Local energies for the spin-1/2 XXZ model on a graph of six sites and eight bonds

The bonds ⟨ij⟩ are 1–2, 1–3, 1–4, 2–5, 3–4, 3–5, 4–5, 5–6. H = Σ J [Δ SᵢᶻSⱼᶻ − SᵢˣSⱼˣ − SᵢʸSⱼʸ], in the sector whose total Sᶻ is N below its maximum. Enclose the lowest eigenvalue E₀ for
  (a) N = 2; J = 8 on 2–5 and 4 elsewhere; Δ = 0
  (b) N = 2; J = 4 on 1–2, 2–5, 3–4, 5–6 and 8 elsewhere; Δ = 1

Bounds are rounded outwards (lower ones down, upper ones up). Percentages come from the rounded numbers as printed.

(a) No off-diagonal element is positive, so by Perron–Frobenius some ground state is nonnegative and has every symmetry. Up to the site permutation (3 4), the amplitudes (with their weights) are ψ₁ on ↓↓↑↑↑↑ (1), ψ₂ on ↓↑↓↑↑↑ (2), ψ₃ on ↓↑↑↑↓↑ (1), ψ₄ on ↓↑↑↑↑↓ (1), ψ₅ on ↑↓↓↑↑↑ (2), ψ₆ on ↑↓↑↑↓↑ (1), ψ₇ on ↑↓↑↑↑↓ (1), ψ₈ on ↑↑↓↓↑↑ (1), ψ₉ on ↑↑↓↑↓↑ (2), ψ₁₀ on ↑↑↓↑↑↓ (2), ψ₁₁ on ↑↑↑↑↓↓ (1). The weight w counts the configurations that share an amplitude. H is symmetric for the squared norm Σ wψ², and ⟨H⟩ = Σ wψ(Hψ)/Σ wψ². On the amplitudes, H acts as
  (Hψ)₁ = −4ψ₃ − 4ψ₅
  (Hψ)₂ = −2ψ₂ − 2ψ₃ − 2ψ₅ − 2ψ₈
  (Hψ)₃ = −4ψ₁ − 4ψ₂ − 2ψ₄ − 2ψ₆ − 4ψ₉
  (Hψ)₄ = −2ψ₃ − 2ψ₇ − 4ψ₁₀
  (Hψ)₅ = −2ψ₁ − 2ψ₂ − 2ψ₅ − 2ψ₆ − 4ψ₉
  (Hψ)₆ = −2ψ₃ − 4ψ₅ − 2ψ₇
  (Hψ)₇ = −2ψ₄ − 2ψ₆ − 4ψ₁₁
  (Hψ)₈ = −4ψ₂ − 4ψ₉
  (Hψ)₉ = −2ψ₃ − 4ψ₅ − 2ψ₈ − 2ψ₉ − 2ψ₁₀
  (Hψ)₁₀ = −2ψ₄ − 2ψ₉ − 2ψ₁₀ − 2ψ₁₁
  (Hψ)₁₁ = −4ψ₇ − 4ψ₁₀
The row sums are −8, −8, −16, −8, −12, −8, −8, −8, −12, −8, −8, so E₀ ≥ −16 (Gershgorin).

For any positive ψ, the lowest level is a weighted average of the entry-by-entry ratios Hψ/ψ, as the overlap of ψ with that nonnegative ground state shows. So the least ratio is a lower bound (Barta), while ⟨H⟩ is an upper bound. ψ = (4, 3, 5, 2, 4, 3, 2, 3, 4, 2, 2) gives Hψ = (−36, −30, −54, −22, −44, −30, −18, −28, −44, −20, −16), with ratios of about −9, −10, −10.8, −11, −11, −10, −9, −9.33, −11, −10, −8. The least gives E₀ ≥ −11, and ⟨H⟩ = (−144 − 180 − 270 − 44 − 352 − 90 − 36 − 84 − 352 − 80 − 32)/(16 + 18 + 25 + 4 + 32 + 9 + 4 + 9 + 32 + 8 + 4) = −1664/161 ≤ −10.3354.

ψ = (14, 12, 20, 8, 17, 12, 6, 11, 17, 7, 5) gives Hψ = (−148, −120, −212, −80, −178, −120, −60, −116, −178, −74, −52), with ratios of about −10.57, −10, −10.6, −10, −10.47, −10, −10, −10.55, −10.47, −10.57, −10.4. The least gives E₀ ≥ −53/5 = −10.6, and ⟨H⟩ = (−2072 − 2880 − 4240 − 640 − 6052 − 1440 − 360 − 1276 − 6052 − 1036 − 260)/(196 + 288 + 400 + 64 + 578 + 144 + 36 + 121 + 578 + 98 + 25) = −6577/632 ≤ −10.4066.

Hence −10.6 ≤ E₀ ≤ −10.4066, a gap of 1.9% of the trial energy's depth below the best unsymmetrized configuration (at 0). Numerically (uncertified) E₀ ≈ −10.4114, so the lower bound has 98% of the slack.

(b) Now
  (Hψ)₁ = 2ψ₁ − 2ψ₃ − 8ψ₅
  (Hψ)₂ = −2ψ₂ − 4ψ₃ − 2ψ₅ − 4ψ₈
  (Hψ)₃ = −2ψ₁ − 8ψ₂ − 10ψ₃ − 2ψ₄ − 2ψ₆ − 8ψ₉
  (Hψ)₄ = −2ψ₃ − 2ψ₇ − 8ψ₁₀
  (Hψ)₅ = −4ψ₁ − 2ψ₂ − 4ψ₅ − 4ψ₆ − 2ψ₉
  (Hψ)₆ = −2ψ₃ − 8ψ₅ − 2ψ₇
  (Hψ)₇ = −2ψ₄ − 2ψ₆ + 6ψ₇ − 2ψ₁₁
  (Hψ)₈ = −8ψ₂ − 4ψ₈ − 8ψ₉
  (Hψ)₉ = −4ψ₃ − 2ψ₅ − 4ψ₈ − 4ψ₉ − 2ψ₁₀
  (Hψ)₁₀ = −4ψ₄ − 2ψ₉ − 2ψ₁₀ − 4ψ₁₁
  (Hψ)₁₁ = −2ψ₇ − 8ψ₁₀ + 2ψ₁₁
The row sums are −8, −12, −32, −12, −16, −12, 0, −20, −16, −12, −8, so E₀ ≥ −32.

ψ = (1, 2, 4, 1, 1, 1, 1, 2, 2, 1, 1) gives Hψ = (−14, −30, −78, −18, −20, −18, 0, −40, −36, −14, −8), with ratios −14, −15, −19.5, −18, −20, −18, 0, −20, −18, −14, −8. The least gives E₀ ≥ −20, and ⟨H⟩ = (−14 − 120 − 312 − 18 − 40 − 18 − 80 − 144 − 28 − 8)/(1 + 8 + 16 + 1 + 2 + 1 + 1 + 4 + 8 + 2 + 1) = −782/45 ≤ −17.3777.

ψ = (4, 8, 20, 4, 5, 5, 1, 10, 10, 3, 2) gives Hψ = (−72, −146, −370, −66, −92, −82, −16, −184, −176, −50, −22), with ratios of about −18, −18.25, −18.5, −16.5, −18.4, −16.4, −16, −18.4, −17.6, −16.67, −11. The least gives E₀ ≥ −37/2 = −18.5, and ⟨H⟩ = (−288 − 2336 − 7400 − 264 − 920 − 410 − 16 − 1840 − 3520 − 300 − 44)/(16 + 128 + 400 + 16 + 50 + 25 + 1 + 100 + 200 + 18 + 4) = −8669/479 ≤ −18.0981.

Hence −18.5 ≤ E₀ ≤ −18.0981, a gap of 5.0% of the trial energy's depth below the best unsymmetrized configuration (at −10). Numerically E₀ ≈ −18.1374, so the lower bound has 90% of the slack.